Two-sided bounds on the ionization energies of InH₃

InH₃ is trigonal planar, in the yz plane with one bond along z. It has In–H = 1.74 Å. Ĥ is the Coulomb Hamiltonian of 6 electrons (18 more are frozen) in 9 orbitals: 3a₁′² 3e′⁴ of Hartree–Fock (RHF) in def2-TZVP (whose core potential replaces a further 28 electrons, not counted in the labels), and the span of their 6 most occupied MP2 natural virtuals. Its rounded integrals define a finite-basis problem, not the continuum one. Energies are in eV, with totals counted from E(RHF) = −190.914 Eh. The Fock levels are 3a₁′ −15.20, 3e′ −11.02, 2a₂″ 6.45, 4a₁′ 8.87, 4e′ 12.30 and 5e′ 16.51. Percentages are uncertified weights of vectors in excitations i → a of the RHF determinant (only the largest are listed).

ψ is the lowest of 782 ¹A₁ states (in C₂v). Bound the vertical ionization energies I₁ ≤ I₂ ≤ …, counted within each symmetry, to ²B₂ states of InH₃⁺ in the same orbitals, with trial spaces of up to n + 1 holes and n particles (1h, 2h1p, …) and sharp floors under higher levels. Bounds are rounded outwards. Widths are taken from the printed bounds; other table entries, intermediate steps and diagnostics use unrounded values.

As exceptions, the intervals for I + ε and comparisons between bounds come from the printed numbers. In the tables, the Ritz value θ₁ is an upper bound, and so is rounded up.

A converged Temple bound fixes ψ's energy at −1.3737. Counted from there, Ritz values θ_j are upper bounds on I_j. Let W be the Gram matrix of their residuals, with W₁₁ = σ₁². Let β_m be level m + 1, rounded down after an untimed diagonalization and proved by a Cholesky factorization, so that I_(m+1) ≥ β_m. If θ_m < β_m, the eigenvalues of the m×m matrix θ_j δ_jk − W_jk/√((β_m − θ_j)(β_m − θ_k)) are lower bounds on I₁ to I_m (Lehmann; Temple for m = 1).

²B₂ has 581 states, beginning with 91% 3e′ hole, 56% 3e′² → 4a₁′, 55% 3e′² → 4a₁′ and 51% 3e′² → 4e′, and β₁ = 20.27, β₂ = 22.16 and β₃ = 23.51. The bare 3e′ hole has θ = 11.024 + 1.374, and 41% of its variance is from 2h1p terms; its largest part is 12% 3a₁′ 3e′² → 4a₁′ 4e′. At 3h2p, θ₁ = 10.464, θ₂ = 20.696, W₁₁ = 3.518, W₂₂ = 13.60 and |W₁₂| = 1.991. Temple gives I₁ ≥ 10.464 − 3.518/(20.27 − 10.464) ≈ 10.10. For m = 2 the diagonal is 10.464 − 3.518/11.696 = 10.16 and 20.696 − 13.60/1.464 = 11.41, and the coupling 1.991/√(11.696×1.464) = 0.481, so I₁ ≥ 9.99 and I₂ ≥ 11.56.
space | size | ms | θ₁ | σ₁ | I₁ ≥ (m = 1) | I₁ ≥ (m = 2) | I₁ ≥ (m = 3) | I₂ without β₁
1h | 1 | 1 | 12.40 | 6.96 | 6.23 | – | – | –
2h1p | 23 | 2 | 11.31 | 5.35 | 8.11 | −49.64 | −4379 | [8.67, 21.72]
3h2p | 131 | 3 | 10.47 | 1.88 | 10.10 | 9.99 | 10.17 | [11.56, 20.70]
4h3p | 347 | 12 | 10.403 | 0.835 | 10.331 | 10.342 | 10.349 | [19.98, 20.30]
5h4p | 525 | 34 | 10.3915 | 0.168 | 10.3885 | 10.3890 | 10.3892 | [20.2667, 20.2738]
At 4h3p, m = 3 is 1.3 times as tight as Temple. At 2h1p, m = 3 is 1400 times looser than Temple.

The best bounds, including those from β, compare with Koopmans' theorem (ε is the Fock level, as rounded) as follows, for the distinct tabulated levels enclosed to within 2 eV:
state | largest part | I | width/I | Koopmans' −ε | I + ε
1 ²B₂ | 91% 3e′ hole | [10.3892, 10.3915] | 0.022% | 11.02 | [−0.6308, −0.6285]
2 ²B₂ | 56% 3e′² → 4a₁′ | [20.27, 20.2738] | 0.019% | – | –